Three-index inequalities that P, Q and G leave violated

Example 1: methylphosphine, in 6-31G

Methylphosphine (CH₅P, SMILES CP). Its nuclei are fixed at these points, in Å:
C 1.183 −0.02 0
P −0.666 0.124 0
H3 1.573 0.483 0.883
H4 1.505 −1.059 0
H5 1.573 0.483 −0.883
H6 −0.881 −0.822 1.003
H7 −0.881 −0.822 −1.003
We keep 14 electrons in 26 localized RHF/6-31G orbitals, and freeze 12 core electrons. Filled in Hartree–Fock: 1 = σ(C–P), 2 = σ(C–H3), 3 = σ(C–H4), 4 = σ(C–H5), 5 = sp(P), 6 = σ(P–H6), 7 = σ(P–H7). Empty: 8 = σ*(C–P), 9 = σ*(C–H3), 10 = σ*(C–H4), 11 = σ*(C–H5), 12 = σ*(P–H6), 13 = σ*(P–H7). Outer (empty, and beyond the valence shells): 14–17 = s, px, py, pz on C; 18–21 = s, px, py, pz on P; 22 = s on H3; 23 = s on H4; 24 = s on H5; 25 = s on H6; 26 = s on H7.

H is the Hamiltonian in these orbitals, defined by its integrals rounded to doubles, and E₀ is its lowest singlet energy, in this finite basis and not the continuum. Energies are in millihartree, measured from the Hartree–Fock energy, rounded to −381.41948 hartree. Hartree–Fock means the solution that our iterations reach, which need not be the lowest. Bounds are proved, rounding errors included, and other numbers are only computed. The bounds are rounded outwards, and the windows between them come from the printed numbers. A solve can stop short of its optimum, usually by under 0.1 millihartree, so two solves of the same program can differ slightly.

A lower bound L comes from a semidefinite program that writes H − L as a sum of squares, plus terms that vanish at this electron number and spin. The P, Q and G conditions supply the squares O†O in which O is a sum of terms a_p a_q (P), of terms a†_p a†_q (Q), or of terms a†_p a_q and a constant (G). The T2′ condition supplies (C + u)†(C + u) + (C + v)(C + v)†, whose three-body parts cancel. Here C is a sum of cubic terms a†_p a_q a_r, and u and v are sums of single annihilators. The T1 condition supplies C†C + CC† with C a sum of terms a_p a_q a_r. For a singlet, T1 and T2′ each split by the spin of C, into a doublet and a quartet part. The quartet part of T2′ has no u or v, so it is plain T2. The dual program minimizes the energy over one- and two-electron density matrices that give the vanishing terms a zero mean and no allowed square a negative one. No real state need have these relaxed density matrices. A square's mean is a quadratic form in its coefficients, so each condition says that this form's matrix has no negative eigenvalue. To write it, we normal-order the terms with respect to Hartree–Fock, and count distinct products of spin-orbital operators as orthonormal.

An upper bound comes from a trial state, for which we try two or more choices of orbitals and starting point, suggested by a rough solve with the whole T2′ doublet, and keep the most promising. Apart from the bound, we compute the state's second-order perturbation correction, from a random sample of its terms if there are too many to sum.

A selected-CI trial state of about 500,000 determinants in localized orbitals gives E₀ ≤ −186.6, and second-order perturbation theory would lower its energy by 1.6. P, Q and G give E₀ ≥ −244.6, so the window between the bounds is 58.0 wide.

We show by hand that no state has the relaxed density matrices of P, Q and G. Any C that is cubic in creators and annihilators has {C†, C} = C†C + CC† ≥ 0, and this anticommutator is at most a two-electron operator. To find short C that violate it, we take the terms that weigh most in the lowest eigenvectors of the T1 and T2 matrices, up to 900 for each spin and symmetry, and run a beam search over sums of up to four of them. Here are a few, picked for both violation and variety, with their coefficients rounded to integers. Spin orbitals are written as an orbital's number and a spin, n is a†a, and means are in thousandths. Everything is real, so ⟨{B†, A}⟩ = ⟨{A†, B}⟩.

Inequality 1 is of type T1, on 1 = σ(C–P), 5 = sp(P) and 8 = σ*(C–P).
Let C = a8↑ a5↑ a1↑.
{C†, C} = 1 − n1↑ − n5↑ − n8↑ + n1↑ n5↑ + n1↑ n8↑ + n5↑ n8↑
operator | trial state | relaxed
n1↑ | 981.90 | 975.09
n5↑ | 985.59 | 969.83
n8↑ | 17.83 | 25.33
n1↑ n5↑ | 968.13 | 953.90
n1↑ n8↑ | 5.11 | 4.49
n5↑ n8↑ | 14.54 | 11.28
At the relaxed density matrices:
⟨{C†, C}⟩ = 1000 − 975.09 − 969.83 − 25.33 + 953.90 + 4.49 + 11.28 = −0.58
That is negative, where the trial state gives 2.46. Imposing T1 on this triple of orbitals, with every choice of spins, raises the lower bound by less than 0.01.

Inequality 2 is of type T1, on 1 = σ(C–P), 5 = sp(P), 6 = σ(P–H6), 8 = σ*(C–P) and 12 = σ*(P–H6).
Let A = a8↑ a1↑ a5↓ and B = a12↑ a6↑ a5↓.
{A†, A} = 1 − n1↑ − n8↑ − n5↓ + n1↑ n8↑ + n1↑ n5↓ + n5↓ n8↑
{B†, B} = 1 − n6↑ − n12↑ − n5↓ + n6↑ n12↑ + n5↓ n6↑ + n5↓ n12↑
{A†, B} = a†1↑ a†8↑ a12↑ a6↑
operator | trial state | relaxed
n1↑ | 981.90 | 975.09
n8↑ | 17.83 | 25.33
n5↓ | 985.59 | 969.83
n1↑ n8↑ | 5.11 | 4.49
n1↑ n5↓ | 968.96 | 953.99
n5↓ n8↑ | 14.93 | 11.37
a†1↑ a†8↑ a12↑ a6↑ | 0.28 | 1.11
n6↑ | 984.77 | 979.63
n12↑ | 15.37 | 20.66
n6↑ n12↑ | 3.85 | 3.22
n5↓ n6↑ | 971.90 | 958.01
n5↓ n12↑ | 12.44 | 9.96
At the relaxed density matrices:
⟨{A†, A}⟩ = 1000 − 975.09 − 25.33 − 969.83 + 4.49 + 953.99 + 11.37 = −0.40
⟨{B†, B}⟩ = 1000 − 979.63 − 20.66 − 969.83 + 3.22 + 958.01 + 9.96 = 1.07
⟨{A†, B}⟩ = 1.11
Take C = 2A − B. Then ⟨{C†, C}⟩ = −4·0.40 + 1.07 − 4·1.11 = −4.97.
That is negative, where the trial state gives 16.06. Imposing T1 on these triples of orbitals, with every choice of spins, raises the lower bound by 0.06.

Inequality 3 is of type T1, on 5 = sp(P), 6 = σ(P–H6), 7 = σ(P–H7), 12 = σ*(P–H6) and 13 = σ*(P–H7).
Let A = a12↑ a6↑ a5↑ and B = a13↑ a7↑ a5↑.
{A†, A} = 1 − n5↑ − n6↑ − n12↑ + n5↑ n6↑ + n5↑ n12↑ + n6↑ n12↑
{B†, B} = 1 − n5↑ − n7↑ − n13↑ + n5↑ n7↑ + n5↑ n13↑ + n7↑ n13↑
{A†, B} = a†6↑ a†12↑ a13↑ a7↑
operator | trial state | relaxed
n5↑ | 985.59 | 969.83
n6↑ | 984.77 | 979.63
n12↑ | 15.37 | 20.66
n5↑ n6↑ | 970.85 | 957.11
n5↑ n12↑ | 12.28 | 9.58
n6↑ n12↑ | 3.85 | 3.22
a†6↑ a†12↑ a13↑ a7↑ | −0.32 | −1.00
n7↑ | 984.77 | 979.63
n13↑ | 15.37 | 20.66
n5↑ n7↑ | 970.85 | 957.11
n5↑ n13↑ | 12.28 | 9.58
n7↑ n13↑ | 3.85 | 3.22
At the relaxed density matrices:
⟨{A†, A}⟩ = 1000 − 969.83 − 979.63 − 20.66 + 957.11 + 9.58 + 3.22 = −0.21
⟨{B†, B}⟩ = 1000 − 969.83 − 979.63 − 20.66 + 957.11 + 9.58 + 3.22 = −0.21
⟨{A†, B}⟩ = −1.00
Take C = A + B. Then ⟨{C†, C}⟩ = −0.21 − 0.21 − 2·1.00 = −2.42.
That is negative, where the trial state gives 1.86. Imposing T1 on these triples of orbitals, with every choice of spins, raises the lower bound by 0.05.

Inequality 4 is of type T1, on 1 = σ(C–P), 5 = sp(P) and 8 = σ*(C–P).
Let A = a8↑ a5↑ a1↓ and B = a5↑ a1↑ a8↓.
{A†, A} = 1 − n5↑ − n8↑ − n1↓ + n5↑ n8↑ + n1↓ n5↑ + n1↓ n8↑
{B†, B} = 1 − n1↑ − n5↑ − n8↓ + n1↑ n5↑ + n1↑ n8↓ + n5↑ n8↓
{A†, B} = −a†8↑ a†1↓ a8↓ a1↑
operator | trial state | relaxed
n5↑ | 985.59 | 969.83
n8↑ | 17.83 | 25.33
n1↓ | 981.90 | 975.09
n5↑ n8↑ | 14.54 | 11.28
n1↓ n5↑ | 968.96 | 953.99
n1↓ n8↑ | 8.51 | 8.73
a†8↑ a†1↓ a8↓ a1↑ | 3.40 | 4.25
n1↑ | 981.90 | 975.09
n8↓ | 17.83 | 25.33
n1↑ n5↑ | 968.13 | 953.90
n1↑ n8↓ | 8.51 | 8.73
n5↑ n8↓ | 14.93 | 11.37
At the relaxed density matrices:
⟨{A†, A}⟩ = 1000 − 969.83 − 25.33 − 975.09 + 11.28 + 953.99 + 8.73 = 3.75
⟨{B†, B}⟩ = 1000 − 975.09 − 969.83 − 25.33 + 953.90 + 8.73 + 11.37 = 3.75
⟨{A†, B}⟩ = −4.25
Take C = A + B. Then ⟨{C†, C}⟩ = 3.75 + 3.75 − 2·4.25 = −1.00.
That is negative, where the trial state gives 6.14. Imposing T1 on these triples of orbitals, with every choice of spins, raises the lower bound by less than 0.01.

Inequality 5 is of type T2, on 1 = σ(C–P), 7 = σ(P–H7), 8 = σ*(C–P), 12 = σ*(P–H6) and 13 = σ*(P–H7).
Let A = a†13↓ a13↑ a7↑, B = a†12↓ a13↑ a7↑ and D = a†8↓ a13↑ a1↑.
{A†, A} = n13↓ + n7↑ n13↑ − n7↑ n13↓ − n13↑ n13↓
{B†, B} = n12↓ + n7↑ n13↑ − n7↑ n12↓ − n12↓ n13↑
{D†, D} = n8↓ + n1↑ n13↑ − n1↑ n8↓ − n8↓ n13↑
{A†, B} = a†12↓ a13↓ − n7↑ a†12↓ a13↓ − n13↑ a†12↓ a13↓
{A†, D} = −a†7↑ a†8↓ a13↓ a1↑
{B†, D} = −a†7↑ a†8↓ a12↓ a1↑
operator | trial state | relaxed
n13↓ | 15.37 | 20.66
n7↑ n13↑ | 3.85 | 3.22
n7↑ n13↓ | 4.71 | 3.85
n13↑ n13↓ | 12.08 | 18.37
a†12↓ a13↓ | −2.08 | −2.61
n7↑ a†12↓ a13↓ | −1.65 | −2.13
n13↑ a†12↓ a13↓ | −1.03 | −1.66
a†7↑ a†8↓ a13↓ a1↑ | 2.01 | 5.54
n12↓ | 15.37 | 20.66
n7↑ n12↓ | 14.64 | 14.91
n12↓ n13↑ | 0.84 | 6.53
a†7↑ a†8↓ a12↓ a1↑ | 0.01 | −0.19
n8↓ | 17.83 | 25.33
n1↑ n13↑ | 14.55 | 14.92
n1↑ n8↓ | 8.51 | 8.73
n8↓ n13↑ | 0.93 | 8.09
At the relaxed density matrices:
⟨{A†, A}⟩ = 20.66 + 3.22 − 3.85 − 18.37 = 1.66
⟨{B†, B}⟩ = 20.66 + 3.22 − 14.91 − 6.53 = 2.44
⟨{D†, D}⟩ = 25.33 + 14.92 − 8.73 − 8.09 = 23.43
⟨{A†, B}⟩ = −2.61 + 2.13 + 1.66 = 1.18
⟨{A†, D}⟩ = −5.54
⟨{B†, D}⟩ = 0.19
Take C = 4A − 2B + D. Then ⟨{C†, C}⟩ = 16·1.66 + 4·2.44 + 23.43 − 16·1.18 − 8·5.54 − 4·0.19 = −4.21.
That is negative, where the trial state gives 51.14. Imposing T2′ on these triples of orbitals, with every choice of spins and any u and v, raises the lower bound by less than 0.01.

Inequality 6 is of type T2, on 1 = σ(C–P), 5 = sp(P), 7 = σ(P–H7), 8 = σ*(C–P), 12 = σ*(P–H6) and 13 = σ*(P–H7).
Let A = a†13↑ a8↑ a1↑, B = a†12↑ a8↑ a1↑, D = a†13↑ a8↑ a5↑ and F = a†7↓ a1↓ a1↑.
{A†, A} = n13↑ + n1↑ n8↑ − n1↑ n13↑ − n8↑ n13↑
{B†, B} = n12↑ + n1↑ n8↑ − n1↑ n12↑ − n8↑ n12↑
{D†, D} = n13↑ + n5↑ n8↑ − n5↑ n13↑ − n8↑ n13↑
{F†, F} = n7↓ + n1↑ n1↓ − n1↑ n7↓ − n1↓ n7↓
{A†, B} = a†12↑ a13↑ − n1↑ a†12↑ a13↑ − n8↑ a†12↑ a13↑
{A†, D} = n8↑ a†1↑ a5↑ − n13↑ a†1↑ a5↑
{A†, F} = a†8↑ a†7↓ a1↓ a13↑
{B†, D} = −a†1↑ a†13↑ a12↑ a5↑
{B†, F} = a†8↑ a†7↓ a1↓ a12↑
{D†, F} = 0
operator | trial state | relaxed
n13↑ | 15.37 | 20.66
n1↑ n8↑ | 5.11 | 4.49
n1↑ n13↑ | 14.55 | 14.92
n8↑ n13↑ | 0.31 | 7.28
a†12↑ a13↑ | −2.08 | −2.61
n1↑ a†12↑ a13↑ | −2.00 | −2.76
n8↑ a†12↑ a13↑ | −0.05 | −0.87
n8↑ a†1↑ a5↑ | 2.88 | 3.16
n13↑ a†1↑ a5↑ | −0.47 | −1.08
a†8↑ a†7↓ a1↓ a13↑ | 2.01 | 5.54
n12↑ | 15.37 | 20.66
n1↑ n12↑ | 14.55 | 14.92
n8↑ n12↑ | 0.31 | 7.28
a†1↑ a†13↑ a12↑ a5↑ | 0.45 | 1.79
a†8↑ a†7↓ a1↓ a12↑ | 0.01 | −0.19
n5↑ n8↑ | 14.54 | 11.28
n5↑ n13↑ | 12.28 | 9.58
n7↓ | 984.77 | 979.63
n1↑ n1↓ | 972.62 | 966.33
n1↑ n7↓ | 967.66 | 961.25
n1↓ n7↓ | 967.18 | 960.29
At the relaxed density matrices:
⟨{A†, A}⟩ = 20.66 + 4.49 − 14.92 − 7.28 = 2.95
⟨{B†, B}⟩ = 20.66 + 4.49 − 14.92 − 7.28 = 2.95
⟨{D†, D}⟩ = 20.66 + 11.28 − 9.58 − 7.28 = 15.08
⟨{F†, F}⟩ = 979.63 + 966.33 − 961.25 − 960.29 = 24.42
⟨{A†, B}⟩ = −2.61 + 2.76 + 0.87 = 1.02
⟨{A†, D}⟩ = 3.16 + 1.08 = 4.24
⟨{A†, F}⟩ = 5.54
⟨{B†, D}⟩ = −1.79
⟨{B†, F}⟩ = −0.19
Take C = 8A − 4B − 3D − 2F. Then ⟨{C†, C}⟩ = 64·2.95 + 16·2.95 + 9·15.08 + 4·24.42 − 64·1.02 − 48·4.24 − 32·5.54 − 24·1.79 − 16·0.19 = −22.68.
That is negative, where the trial state gives 461.84. Imposing T2′ on these triples of orbitals, with every choice of spins and any u and v, raises the lower bound by less than 0.01.

Now we try longer operators. For each condition below we find the lowest eigenvector of its whole matrix at the relaxed density matrices of P, Q and G. We rank its cubic terms by their squared coefficient times their diagonal element's height above that eigenvalue. We take the highest, with every choice of spins on the same orbitals, and impose the condition on those alone, with any u and v for T2′. The eigenvalues are those of that smaller matrix, in thousandths. A negative eigenvalue is a violation, and any above −0.05 is shown as 0.

T2′ doublet:
cubic terms | lowest eigenvalue | fifth | E₀ ≥ | gain
17 | 0 | 0 | −244.6 | 0.0
52 | −10.4 | 0 | −243.3 | 1.3
170 | −17.1 | −1.1 | −241.4 | 3.2
457 | −22.4 | −4.6 | −236.4 | 8.2
1556 | −27.6 | −14.4 | −221.2 | 23.4
4357 | −30.1 | −20.0 | −206.3 | 38.3
17576 (all) | −31.1 | −25.4 | −189.7 | 54.9

Example 2: diphosphane with the three bonds at P2 each 8° out of plane, in 6-31G

The definitions and methods carry over from above, with every symbol now referring to this example.

Diphosphane (H₄P₂, SMILES PP, with its heavy atoms numbered from the left), with the three bonds at P2 each 8° out of plane. Its nuclei are fixed at these points, in Å:
P1 −1.082 0.254 0
P2 1.03 −0.163 0
H3 −1.361 −0.675 1.003
H4 −1.361 −0.675 −1.003
H5 1.752 −0.008 −1.184
H6 1.752 −0.008 1.184
We keep 14 electrons in 24 localized RHF/6-31G orbitals, and freeze 20 core electrons. Filled in Hartree–Fock: 1 = sp(P1), 2 = σ(P1–P2), 3 = σ(P1–H3), 4 = σ(P1–H4), 5 = sp(P2), 6 = σ(P2–H5), 7 = σ(P2–H6). Empty: 8 = σ*(P1–P2), 9 = σ*(P1–H3), 10 = σ*(P1–H4), 11 = σ*(P2–H5), 12 = σ*(P2–H6). Outer (empty, and beyond the valence shells): 13–16 = s, px, py, pz on P1; 17–20 = s, px, py, pz on P2; 21 = s on H3; 22 = s on H4; 23 = s on H5; 24 = s on H6.

Energies are in millihartree, measured from the Hartree–Fock energy, rounded to −683.60698 hartree.

A selected-CI trial state of about 1 million determinants in localized orbitals gives E₀ ≤ −149.6, and second-order perturbation theory would lower its energy by 0.71. P, Q and G give E₀ ≥ −203.6, so the window between the bounds is 54.0 wide.

Inequality 1 is of type T1, on 6 = σ(P2–H5), 7 = σ(P2–H6), 11 = σ*(P2–H5) and 12 = σ*(P2–H6).
Let A = a12↑ a11↑ a6↑ and B = a12↑ a11↑ a7↑.
{A†, A} = 1 − n6↑ − n11↑ − n12↑ + n6↑ n11↑ + n6↑ n12↑ + n11↑ n12↑
{B†, B} = 1 − n7↑ − n11↑ − n12↑ + n7↑ n11↑ + n7↑ n12↑ + n11↑ n12↑
{A†, B} = −a†6↑ a7↑ + n11↑ a†6↑ a7↑ + n12↑ a†6↑ a7↑
operator | trial state | relaxed
n6↑ | 984.26 | 979.72
n11↑ | 14.60 | 22.59
n12↑ | 14.60 | 22.59
n6↑ n11↑ | 3.47 | 4.56
n6↑ n12↑ | 13.43 | 14.33
n11↑ n12↑ | 0.31 | 8.26
a†6↑ a7↑ | 2.40 | 1.65
n11↑ a†6↑ a7↑ | 1.37 | 2.43
n12↑ a†6↑ a7↑ | 1.37 | 2.43
n7↑ | 984.26 | 979.72
n7↑ n11↑ | 13.43 | 14.33
n7↑ n12↑ | 3.47 | 4.56
At the relaxed density matrices:
⟨{A†, A}⟩ = 1000 − 979.72 − 22.59 − 22.59 + 4.56 + 14.33 + 8.26 = 2.25
⟨{B†, B}⟩ = 1000 − 979.72 − 22.59 − 22.59 + 14.33 + 4.56 + 8.26 = 2.25
⟨{A†, B}⟩ = −1.65 + 2.43 + 2.43 = 3.21
Take C = A − B. Then ⟨{C†, C}⟩ = 2.25 + 2.25 − 2·3.21 = −1.92.
That is negative, where the trial state gives 6.82. Imposing T1 on these triples of orbitals, with every choice of spins, raises the lower bound by 0.01.

Inequality 2 is of type T2, on 3 = σ(P1–H3), 4 = σ(P1–H4), 5 = sp(P2), 9 = σ*(P1–H3) and 10 = σ*(P1–H4).
Let A = a†5↓ a10↑ a4↑, B = a†5↓ a9↑ a3↑ and D = a†5↓ a10↑ a5↑.
{A†, A} = n5↓ + n4↑ n10↑ − n4↑ n5↓ − n5↓ n10↑
{B†, B} = n5↓ + n3↑ n9↑ − n3↑ n5↓ − n5↓ n9↑
{D†, D} = n5↓ + n5↑ n10↑ − n5↑ n5↓ − n5↓ n10↑
{A†, B} = a†4↑ a†10↑ a9↑ a3↑
{A†, D} = n10↑ a†4↑ a5↑ − n5↓ a†4↑ a5↑
{B†, D} = a†3↑ a†9↑ a10↑ a5↑
operator | trial state | relaxed
n5↓ | 986.83 | 961.52
n4↑ n10↑ | 4.05 | 4.37
n4↑ n5↓ | 971.13 | 949.91
n5↓ n10↑ | 15.84 | 15.84
a†4↑ a†10↑ a9↑ a3↑ | −0.34 | −0.83
n10↑ a†4↑ a5↑ | 0.69 | 1.16
n5↓ a†4↑ a5↑ | 0.93 | 3.73
n3↑ n9↑ | 4.05 | 4.37
n3↑ n5↓ | 971.13 | 949.91
n5↓ n9↑ | 15.84 | 15.84
a†3↑ a†9↑ a10↑ a5↑ | −0.04 | 0.07
n5↑ n10↑ | 15.75 | 13.84
n5↑ n5↓ | 979.98 | 936.19
At the relaxed density matrices:
⟨{A†, A}⟩ = 961.52 + 4.37 − 949.91 − 15.84 = 0.14
⟨{B†, B}⟩ = 961.52 + 4.37 − 949.91 − 15.84 = 0.14
⟨{D†, D}⟩ = 961.52 + 13.84 − 936.19 − 15.84 = 23.33
⟨{A†, B}⟩ = −0.83
⟨{A†, D}⟩ = 1.16 − 3.73 = −2.57
⟨{B†, D}⟩ = 0.07
Take C = 6A + 5B + D. Then ⟨{C†, C}⟩ = 36·0.14 + 25·0.14 + 23.33 − 60·0.83 − 12·2.57 + 10·0.07 = −48.07.
That is negative, where the trial state gives 221.59. Imposing T2′ on these triples of orbitals, with every choice of spins and any u and v, raises the lower bound by less than 0.01.

Inequality 3 is of type T1, on 2 = σ(P1–P2), 6 = σ(P2–H5), 8 = σ*(P1–P2), 11 = σ*(P2–H5) and 18 = outer px(P2).
Let A = a11↑ a8↑ a6↑, B = a11↑ a8↑ a2↑ and D = a18↑ a11↑ a2↑.
{A†, A} = 1 − n6↑ − n8↑ − n11↑ + n6↑ n8↑ + n6↑ n11↑ + n8↑ n11↑
{B†, B} = 1 − n2↑ − n8↑ − n11↑ + n2↑ n8↑ + n2↑ n11↑ + n8↑ n11↑
{D†, D} = 1 − n2↑ − n11↑ − n18↑ + n2↑ n11↑ + n2↑ n18↑ + n11↑ n18↑
{A†, B} = −a†6↑ a2↑ + n8↑ a†6↑ a2↑ + n11↑ a†6↑ a2↑
{A†, D} = −a†6↑ a†8↑ a18↑ a2↑
{B†, D} = a†8↑ a18↑ − n2↑ a†8↑ a18↑ − n11↑ a†8↑ a18↑
operator | trial state | relaxed
n6↑ | 984.26 | 979.72
n8↑ | 19.64 | 32.69
n11↑ | 14.60 | 22.59
n6↑ n8↑ | 18.24 | 23.43
n6↑ n11↑ | 3.47 | 4.56
n8↑ n11↑ | 0.43 | 8.57
a†6↑ a2↑ | 2.56 | 2.04
n8↑ a†6↑ a2↑ | 1.29 | 2.57
n11↑ a†6↑ a2↑ | 1.39 | 2.49
a†6↑ a†8↑ a18↑ a2↑ | −0.54 | −0.42
n2↑ | 982.76 | 976.71
n2↑ n8↑ | 7.94 | 12.07
n2↑ n11↑ | 13.26 | 14.63
a†8↑ a18↑ | −1.21 | −0.51
n2↑ a†8↑ a18↑ | 0.22 | 1.30
n11↑ a†8↑ a18↑ | −0.04 | 0.37
n18↑ | 1.84 | 3.86
n2↑ n18↑ | 0.84 | 1.23
n11↑ n18↑ | 0.14 | 1.11
At the relaxed density matrices:
⟨{A†, A}⟩ = 1000 − 979.72 − 32.69 − 22.59 + 23.43 + 4.56 + 8.57 = 1.56
⟨{B†, B}⟩ = 1000 − 976.71 − 32.69 − 22.59 + 12.07 + 14.63 + 8.57 = 3.28
⟨{D†, D}⟩ = 1000 − 976.71 − 22.59 − 3.86 + 14.63 + 1.23 + 1.11 = 13.81
⟨{A†, B}⟩ = −2.04 + 2.57 + 2.49 = 3.02
⟨{A†, D}⟩ = 0.42
⟨{B†, D}⟩ = −0.51 − 1.30 − 0.37 = −2.18
Take C = 4A − 3B − D. Then ⟨{C†, C}⟩ = 16·1.56 + 9·3.28 + 13.81 − 24·3.02 − 8·0.42 − 6·2.18 = −20.63.
That is negative, where the trial state gives 99.41. Imposing T1 on these triples of orbitals, with every choice of spins, raises the lower bound by less than 0.01.

Inequality 4 is of type T2, on 2 = σ(P1–P2), 6 = σ(P2–H5), 7 = σ(P2–H6) and 12 = σ*(P2–H6).
Let A = a†2↓ a12↓ a7↑, B = a†6↓ a12↓ a7↑, D = a†6↑ a12↑ a7↑ and F = a†2↑ a12↑ a7↑.
{A†, A} = n2↓ − n2↓ n7↑ + n7↑ n12↓ − n2↓ n12↓
{B†, B} = n6↓ − n6↓ n7↑ + n7↑ n12↓ − n6↓ n12↓
{D†, D} = n6↑ − n6↑ n7↑ − n6↑ n12↑ + n7↑ n12↑
{F†, F} = n2↑ − n2↑ n7↑ − n2↑ n12↑ + n7↑ n12↑
{A†, B} = a†6↓ a2↓ − n7↑ a†6↓ a2↓ − n12↓ a†6↓ a2↓
{A†, D} = a†6↑ a†12↓ a2↓ a12↑
{A†, F} = a†2↑ a†12↓ a2↓ a12↑
{B†, D} = a†6↑ a†12↓ a6↓ a12↑
{B†, F} = a†2↑ a†12↓ a6↓ a12↑
{D†, F} = a†2↑ a6↑ − n7↑ a†2↑ a6↑ − n12↑ a†2↑ a6↑
operator | trial state | relaxed
n2↓ | 982.76 | 976.71
n2↓ n7↑ | 968.16 | 964.58
n7↑ n12↓ | 4.32 | 5.03
n2↓ n12↓ | 13.26 | 14.63
a†6↓ a2↓ | 2.56 | 2.04
n7↑ a†6↓ a2↓ | 2.45 | 1.92
n12↓ a†6↓ a2↓ | −0.38 | −1.59
a†6↑ a†12↓ a2↓ a12↑ | 0.27 | 1.42
a†2↑ a†12↓ a2↓ a12↑ | 0.29 | −0.25
n6↓ | 984.26 | 979.72
n6↓ n7↑ | 969.62 | 967.93
n6↓ n12↓ | 13.43 | 14.33
a†6↑ a†12↓ a6↓ a12↑ | 0.28 | −0.17
a†2↑ a†12↓ a6↓ a12↑ | 0.27 | 1.42
n6↑ | 984.26 | 979.72
n6↑ n7↑ | 969.04 | 967.60
n6↑ n12↑ | 13.43 | 14.33
n7↑ n12↑ | 3.47 | 4.56
a†2↑ a6↑ | 2.56 | 2.04
n7↑ a†2↑ a6↑ | 2.42 | 2.13
n12↑ a†2↑ a6↑ | −0.38 | −1.59
n2↑ | 982.76 | 976.71
n2↑ n7↑ | 967.58 | 964.10
n2↑ n12↑ | 13.26 | 14.63
At the relaxed density matrices:
⟨{A†, A}⟩ = 976.71 − 964.58 + 5.03 − 14.63 = 2.53
⟨{B†, B}⟩ = 979.72 − 967.93 + 5.03 − 14.33 = 2.49
⟨{D†, D}⟩ = 979.72 − 967.60 − 14.33 + 4.56 = 2.35
⟨{F†, F}⟩ = 976.71 − 964.10 − 14.63 + 4.56 = 2.54
⟨{A†, B}⟩ = 2.04 − 1.92 + 1.59 = 1.71
⟨{A†, D}⟩ = 1.42
⟨{A†, F}⟩ = −0.25
⟨{B†, D}⟩ = −0.17
⟨{B†, F}⟩ = 1.42
⟨{D†, F}⟩ = 2.04 − 2.13 + 1.59 = 1.50
Take C = A − B − D + F. Then ⟨{C†, C}⟩ = 2.53 + 2.49 + 2.35 + 2.54 − 2·1.71 − 2·1.42 − 2·0.25 − 2·0.17 − 2·1.42 − 2·1.50 = −3.03.
That is negative, where the trial state gives 19.88. Imposing T2′ on these triples of orbitals, with every choice of spins and any u and v, raises the lower bound by less than 0.01.

Now we try longer operators.

T2 quartet:
cubic terms | lowest eigenvalue | fifth | E₀ ≥ | gain
10 | 0 | 0 | −203.6 | 0.0
30 | −2.0 | 0 | −203.5 | 0.1
100 | −6.6 | −1.8 | −202.5 | 1.1
300 | −9.5 | −5.2 | −200.2 | 3.4
1000 | −10.9 | −7.1 | −195.7 | 7.9
3000 | −11.3 | −8.7 | −188.9 | 14.7
6624 (all) | −11.3 | −10.0 | −181.7 | 21.9

T2′ doublet:
cubic terms | lowest eigenvalue | fifth | E₀ ≥ | gain
16 | 0 | 0 | −203.6 | 0.0
48 | −6.8 | 0 | −203.3 | 0.3
166 | −18.4 | −2.0 | −200.4 | 3.2
472 | −27.4 | −9.1 | −191.8 | 11.8
1465 | −33.3 | −17.4 | −179.1 | 24.5
4171 | −35.7 | −24.6 | −164.5 | 39.1
13824 (all) | −36.3 | −28.4 | −151.7 | 51.9

Example 3: methyllithium with its C–H5 bond stretched to 1.55 Å, in 6-31G

The definitions and methods carry over from above, with every symbol now referring to this example.

Methyllithium (CH₃Li, SMILES [Li]C), with its C–H5 bond stretched from 1.09 to 1.55 Å. Its nuclei are fixed at these points, in Å:
Li 0.013 −1.561 0
C −0.046 0.354 0
H3 −0.561 0.774 −0.87
H4 −0.561 0.774 0.87
H5 1.357 1.013 0
We keep 8 electrons in 22 localized RHF/6-31G orbitals, and freeze 4 core electrons. Filled in Hartree–Fock: 1 = σ(Li–C), 2 = σ(C–H3), 3 = σ(C–H4), 4 = σ(C–H5). Empty: 5 = sp(Li), 6 = pz(Li), 7 = p(Li), 8 = σ*(Li–C), 9 = σ*(C–H3), 10 = σ*(C–H4), 11 = σ*(C–H5). Outer (empty, and beyond the valence shells): 12–15 = s, px, py, pz on Li; 16–19 = s, px, py, pz on C; 20 = s on H3; 21 = s on H4; 22 = s on H5.

Energies are in millihartree, measured from the Hartree–Fock energy, rounded to −46.94388 hartree.

A selected-CI trial state of about 1 million determinants in natural orbitals gives E₀ ≤ −132.5, and second-order perturbation theory would lower its energy by less than 0.01. P, Q and G give E₀ ≥ −158.9, so the window between the bounds is 26.4 wide.

Inequality 1 is of type T1, on 1 = σ(Li–C), 2 = σ(C–H3), 3 = σ(C–H4), 4 = σ(C–H5), 9 = σ*(C–H3), 10 = σ*(C–H4) and 11 = σ*(C–H5).
Let A = a11↑ a4↑ a1↑, B = a9↑ a4↑ a3↑ and D = a10↑ a4↑ a2↑.
{A†, A} = 1 − n1↑ − n4↑ − n11↑ + n1↑ n4↑ + n1↑ n11↑ + n4↑ n11↑
{B†, B} = 1 − n3↑ − n4↑ − n9↑ + n3↑ n4↑ + n3↑ n9↑ + n4↑ n9↑
{D†, D} = 1 − n2↑ − n4↑ − n10↑ + n2↑ n4↑ + n2↑ n10↑ + n4↑ n10↑
{A†, B} = a†1↑ a†11↑ a9↑ a3↑
{A†, D} = a†1↑ a†11↑ a10↑ a2↑
{B†, D} = a†3↑ a†9↑ a10↑ a2↑
operator | trial state | relaxed
n1↑ | 974.80 | 959.47
n4↑ | 960.64 | 955.65
n11↑ | 36.57 | 41.66
n1↑ n4↑ | 937.37 | 925.35
n1↑ n11↑ | 33.13 | 29.75
n4↑ n11↑ | 3.31 | 2.40
a†1↑ a†11↑ a9↑ a3↑ | 0.41 | 1.70
a†1↑ a†11↑ a10↑ a2↑ | 0.41 | 1.70
n3↑ | 984.27 | 979.98
n9↑ | 12.18 | 16.14
n3↑ n4↑ | 946.08 | 943.43
n3↑ n9↑ | 11.23 | 9.74
n4↑ n9↑ | 10.99 | 10.05
a†3↑ a†9↑ a10↑ a2↑ | −4.70 | −5.38
n2↑ | 984.27 | 979.98
n10↑ | 12.18 | 16.14
n2↑ n4↑ | 946.08 | 943.43
n2↑ n10↑ | 11.23 | 9.74
n4↑ n10↑ | 10.99 | 10.05
At the relaxed density matrices:
⟨{A†, A}⟩ = 1000 − 959.47 − 955.65 − 41.66 + 925.35 + 29.75 + 2.40 = 0.72
⟨{B†, B}⟩ = 1000 − 979.98 − 955.65 − 16.14 + 943.43 + 9.74 + 10.05 = 11.45
⟨{D†, D}⟩ = 1000 − 979.98 − 955.65 − 16.14 + 943.43 + 9.74 + 10.05 = 11.45
⟨{A†, B}⟩ = 1.70
⟨{A†, D}⟩ = 1.70
⟨{B†, D}⟩ = −5.38
Take C = 4A − B − D. Then ⟨{C†, C}⟩ = 16·0.72 + 11.45 + 11.45 − 8·1.70 − 8·1.70 − 2·5.38 = −3.54.
That is negative, where the trial state gives 35.26. Imposing T1 on these triples of orbitals, with every choice of spins, raises the lower bound by less than 0.01.

Inequality 2 is of type T2, on 1 = σ(Li–C), 2 = σ(C–H3), 3 = σ(C–H4), 9 = σ*(C–H3), 10 = σ*(C–H4) and 11 = σ*(C–H5).
Let A = a†9↓ a10↑ a3↑, B = a†10↓ a10↑ a2↑, D = a†10↓ a9↑ a3↑ and F = a†1↓ a11↑ a10↑.
{A†, A} = n9↓ + n3↑ n10↑ − n3↑ n9↓ − n9↓ n10↑
{B†, B} = n10↓ + n2↑ n10↑ − n2↑ n10↓ − n10↑ n10↓
{D†, D} = n10↓ + n3↑ n9↑ − n3↑ n10↓ − n9↑ n10↓
{F†, F} = n1↓ + n10↑ n11↑ − n1↓ n10↑ − n1↓ n11↑
{A†, B} = −a†3↑ a†10↓ a9↓ a2↑
{A†, D} = −a†10↑ a†10↓ a9↓ a9↑
{A†, F} = a†3↑ a†1↓ a9↓ a11↑
{B†, D} = a†2↑ a†10↑ a9↑ a3↑
{B†, F} = a†2↑ a†1↓ a10↓ a11↑
{D†, F} = 0
operator | trial state | relaxed
n9↓ | 12.18 | 16.14
n3↑ n10↑ | 2.04 | 1.15
n3↑ n9↓ | 11.19 | 9.28
n9↓ n10↑ | 0.79 | 6.12
a†3↑ a†10↓ a9↓ a2↑ | −0.33 | −0.55
a†10↑ a†10↓ a9↓ a9↑ | 1.60 | 2.72
a†3↑ a†1↓ a9↓ a11↑ | 7.38 | 31.20
n10↓ | 12.18 | 16.14
n2↑ n10↑ | 11.23 | 9.74
n2↑ n10↓ | 11.19 | 9.28
n10↑ n10↓ | 8.02 | 13.09
a†2↑ a†10↑ a9↑ a3↑ | −4.70 | −5.38
a†2↑ a†1↓ a10↓ a11↑ | 7.38 | 31.20
n3↑ n9↑ | 11.23 | 9.74
n3↑ n10↓ | 4.08 | 2.73
n9↑ n10↓ | 0.79 | 6.12
n1↓ | 974.80 | 959.47
n10↑ n11↑ | 0.51 | 5.86
n1↓ n10↑ | 10.20 | 8.19
n1↓ n11↑ | 32.52 | 28.31
At the relaxed density matrices:
⟨{A†, A}⟩ = 16.14 + 1.15 − 9.28 − 6.12 = 1.89
⟨{B†, B}⟩ = 16.14 + 9.74 − 9.28 − 13.09 = 3.51
⟨{D†, D}⟩ = 16.14 + 9.74 − 2.73 − 6.12 = 17.03
⟨{F†, F}⟩ = 959.47 + 5.86 − 8.19 − 28.31 = 928.83
⟨{A†, B}⟩ = 0.55
⟨{A†, D}⟩ = −2.72
⟨{A†, F}⟩ = 31.20
⟨{B†, D}⟩ = −5.38
⟨{B†, F}⟩ = 31.20
Take C = 15A + 13B + 6D − F. Then ⟨{C†, C}⟩ = 225·1.89 + 169·3.51 + 36·17.03 + 928.83 + 390·0.55 − 180·2.72 − 30·31.20 − 156·5.38 − 26·31.20 = −301.23.
That is negative, where the trial state gives 1508.05. Imposing T2′ on these triples of orbitals, with every choice of spins and any u and v, raises the lower bound by 0.02.

Inequality 3 is of type T2, on 1 = σ(Li–C), 3 = σ(C–H4), 4 = σ(C–H5), 10 = σ*(C–H4) and 11 = σ*(C–H5).
Let A = a†10↓ a10↑ a3↑, B = a†3↓ a3↑ a1↑, D = a†11↓ a10↑ a3↑ and F = a†11↓ a10↑ a4↑.
{A†, A} = n10↓ + n3↑ n10↑ − n3↑ n10↓ − n10↑ n10↓
{B†, B} = n3↓ + n1↑ n3↑ − n1↑ n3↓ − n3↑ n3↓
{D†, D} = n11↓ + n3↑ n10↑ − n3↑ n11↓ − n10↑ n11↓
{F†, F} = n11↓ + n4↑ n10↑ − n4↑ n11↓ − n10↑ n11↓
{A†, B} = a†10↑ a†3↓ a10↓ a1↑
{A†, D} = a†11↓ a10↓ − n3↑ a†11↓ a10↓ − n10↑ a†11↓ a10↓
{A†, F} = −a†3↑ a†11↓ a10↓ a4↑
{B†, D} = a†1↑ a†11↓ a3↓ a10↑
{B†, F} = 0
{D†, F} = n10↑ a†3↑ a4↑ − n11↓ a†3↑ a4↑
operator | trial state | relaxed
n10↓ | 12.18 | 16.14
n3↑ n10↑ | 2.04 | 1.15
n3↑ n10↓ | 4.08 | 2.73
n10↑ n10↓ | 8.02 | 13.09
a†10↑ a†3↓ a10↓ a1↑ | −0.49 | −1.01
a†11↓ a10↓ | 0.21 | 0.30
n3↑ a†11↓ a10↓ | 0.06 | 0.01
n10↑ a†11↓ a10↓ | 0.00 | −0.31
a†3↑ a†11↓ a10↓ a4↑ | −4.09 | −6.29
n3↓ | 984.27 | 979.98
n1↑ n3↑ | 960.19 | 947.43
n1↑ n3↓ | 961.53 | 949.42
n3↑ n3↓ | 977.79 | 975.41
a†1↑ a†11↓ a3↓ a10↑ | −0.07 | 0.25
n11↓ | 36.57 | 41.66
n3↑ n11↓ | 34.91 | 33.76
n10↑ n11↓ | 1.37 | 6.82
n10↑ a†3↑ a4↑ | 0.59 | 0.70
n11↓ a†3↑ a4↑ | 1.35 | 1.44
n4↑ n10↑ | 10.99 | 10.05
n4↑ n11↓ | 6.81 | 5.48
At the relaxed density matrices:
⟨{A†, A}⟩ = 16.14 + 1.15 − 2.73 − 13.09 = 1.47
⟨{B†, B}⟩ = 979.98 + 947.43 − 949.42 − 975.41 = 2.58
⟨{D†, D}⟩ = 41.66 + 1.15 − 33.76 − 6.82 = 2.23
⟨{F†, F}⟩ = 41.66 + 10.05 − 5.48 − 6.82 = 39.41
⟨{A†, B}⟩ = −1.01
⟨{A†, D}⟩ = 0.30 − 0.01 + 0.31 = 0.60
⟨{A†, F}⟩ = 6.29
⟨{B†, D}⟩ = 0.25
⟨{D†, F}⟩ = 0.70 − 1.44 = −0.74
Take C = 6A + 2B − 2D − F. Then ⟨{C†, C}⟩ = 36·1.47 + 4·2.58 + 4·2.23 + 39.41 − 24·1.01 − 24·0.60 − 12·6.29 − 8·0.25 − 4·0.74 = −7.51.
That is negative, where the trial state gives 78.66. Imposing T2′ on these triples of orbitals, with every choice of spins and any u and v, raises the lower bound by less than 0.01.

Now we try longer operators.

T1 doublet:
cubic terms | lowest eigenvalue | fifth | E₀ ≥ | gain
14 | −2.6 | 0 | −158.8 | 0.1
36 | −5.9 | 0 | −158.5 | 0.4
136 | −8.5 | −1.9 | −157.8 | 1.1
398 | −9.7 | −4.4 | −156.9 | 2.0
1306 | −10.2 | −6.9 | −154.2 | 4.7
3542 (all) | −10.2 | −8.3 | −151.0 | 7.9

T1 quartet:
cubic terms | lowest eigenvalue | fifth | E₀ ≥ | gain
10 | −1.0 | 0 | −158.8 | 0.1
30 | −1.8 | 0 | −158.8 | 0.1
100 | −2.3 | 0 | −158.7 | 0.2
300 | −2.5 | −0.2 | −158.6 | 0.3
1540 (all) | −2.6 | −1.8 | −158.1 | 0.8

T2′ doublet:
cubic terms | lowest eigenvalue | fifth | E₀ ≥ | gain
16 | 0 | 0 | −158.9 | 0.0
51 | −7.8 | 0 | −158.1 | 0.8
169 | −16.0 | −3.3 | −156.4 | 2.5
486 | −22.3 | −7.8 | −152.4 | 6.5
1464 | −25.1 | −12.8 | −143.7 | 15.2
3969 | −25.9 | −17.1 | −135.8 | 23.1
10648 (all) | −26.0 | −18.0 | −133.3 | 25.6